Delsarte–Yudin and Cohn–Woo three-point bounds for 8 axes on ℝP⁴ with the Yukawa repulsion exp(−2.5r)/r

N = 8 undirected axes in ℝ⁵ act as classical particles. Two at an angle θ have the distance r = sin θ. The energy E sums exp(−2.5r)/r over all 28 pairs, and E₀ is its minimum.

Bounds are rounded outwards (lower ones down, upper ones up). The percentages that pairs and triples leave or close come from the printed bounds.

Write exp(−2.5r)/r as f(t), with t = cos²θ. The zonal polynomials of ℝP⁴ are P₁ = (5t − 1)/4, P₂ = (21t² − 14t + 1)/8, P₃ = (429t³ − 495t² + 135t − 5)/64, P₄ = (2431t⁴ − 4004t³ + 2002t² − 308t + 7)/128, … By the addition theorem, each structure factor S_k = 1 + (1/4) Σ_pairs P_k(t) is a sum of squares. For h = Σ c_k P_k,
E = 32 c₀ − 4 h(1) + Σ_pairs (f − h) + 4 Σ_(k≥1) c_k S_k,
so E₀ ≥ 32 c₀ − 4 h(1) if h ≤ f and c₁, c₂, … ≥ 0.

Where should h touch f? The uniform moments are ⟨t^j⟩ = 1/5, 3/35, … If S₁ to S_m vanished, a particle's 7 partners would have Σ t^j = 8⟨t^j⟩ − 1 = 3/5, −11/35, … up to j = m. Rule m, the Gauss or Radau quadrature for these sums, puts w partners at each root t of a polynomial. As f's derivatives are nonnegative, its Hermite interpolant there is an h ≤ f. Each has c_k ≥ 0, and proves E₀ ≥ 4 Σ w f. The last column is the rule's own 1 + Σ w P_(m+1)(t), which no real configuration can make negative. All entries are calculated from the unrounded t and w.
m | polynomial | t (w) | f(t) | lower bound | S_(m+1)
1 | 35t − 3 | 3/35 (7) | 0.09578 | 2.6819 | 0.96
At m = 2, the rule has a root outside (0, 1). Rule 1 has S₃ = 1.4, S₄ = 0.61, S₅ = 1.3, S₆ = 0.84, S₇ = 1.0, and nothing negative up to k = 12, so by duality those degrees add nothing.

The tangent at t = 0.1 is, to 5 decimals,
h = 0.09837 + 0.18426(t − 0.1)
= 0.07994 + 0.18426t
= 0.1168 + 0.14741 P₁.
Here f − h = (t − 0.1)² f⁽²⁾(ξ)/2 ≥ 0, h(1) = 0.26421 and E₀ ≥ 2.680.

Rule 1 needs equiangular axes with Σ_z (x·z)(z·y) = (8/5) x·y. Among the 6 triangles on a pair, positive minus negative products of cosines would number (−2/5)/√t = −1.3663, so 2.3169 would be positive, which isn't an integer. About one particle, each of its partners would see others at azimuthal cosines 0.226 (×2.317), −0.414 (×3.683), so (from the unrounded values) their structure factors on S³ would start 0, 0, 1.53, 0.77, 1.02, 1.58.

For three distinct particles x, y, z let u = x·y, v = x·z, p = y·z − uv and q = (1 − u²)(1 − v²). The zonal polynomials of the azimuths about x become Q₀ = 1, Q₁ = p, Q₂ = (4p² − q)/3, Q₃ = 2p³ − pq, Q₄ = (16p⁴ − 12p²q + q²)/5, Q₅ = (16p⁵ − 16p³q + 3pq²)/3, … Averaged over triples, for i, j of the parity of k, M_k[i, j] = 6⟨u^i v^j Q_k⟩ + ⟨u^(i+j) (1 − u²)^k⟩ is positive semidefinite, by the same addition theorem, and the Gram determinant requires q ≥ p². A semidefinite program adds this up to total degree D, and interval arithmetic verifies its bound.
D | moments | nearest shells t (w) with w > 0.06, uncertified | lower bound | seconds
8 | 14 | 0.09 (7) | no gain | 0.3
12 | 33 | 0.09 (7) | no gain | 0.6
16 | 63 | 0.09 (7) | no gain | 1.4
20 | 107 | 0.09 (7) | no gain | 5.9

The best of 1000 numerical descents has, numerically, 2 kinds of site (4 + 4). Its pairs lie at t = 0 (×2), 0.039 (×8), 0.054 (×2), 0.107 (×8), 0.117 (×2), 0.148 (×4), 0.166 (×2), where f = 0.08208, 0.08790, 0.09032, 0.09960, 0.1015, 0.1077, 0.1117 (at the unrounded t). Its verified energy gives 2.6819 ≤ E₀ ≤ 2.7021. Random positions average 4.430, so the correlation energy (the amount that the upper bound saves) is 1.728. Pairs alone leave 1.2% of the correlation energy. Triples close 0% of that at D = 8, 0% at D = 12, 0% at D = 16 and 0% at D = 20, leaving 1.2%.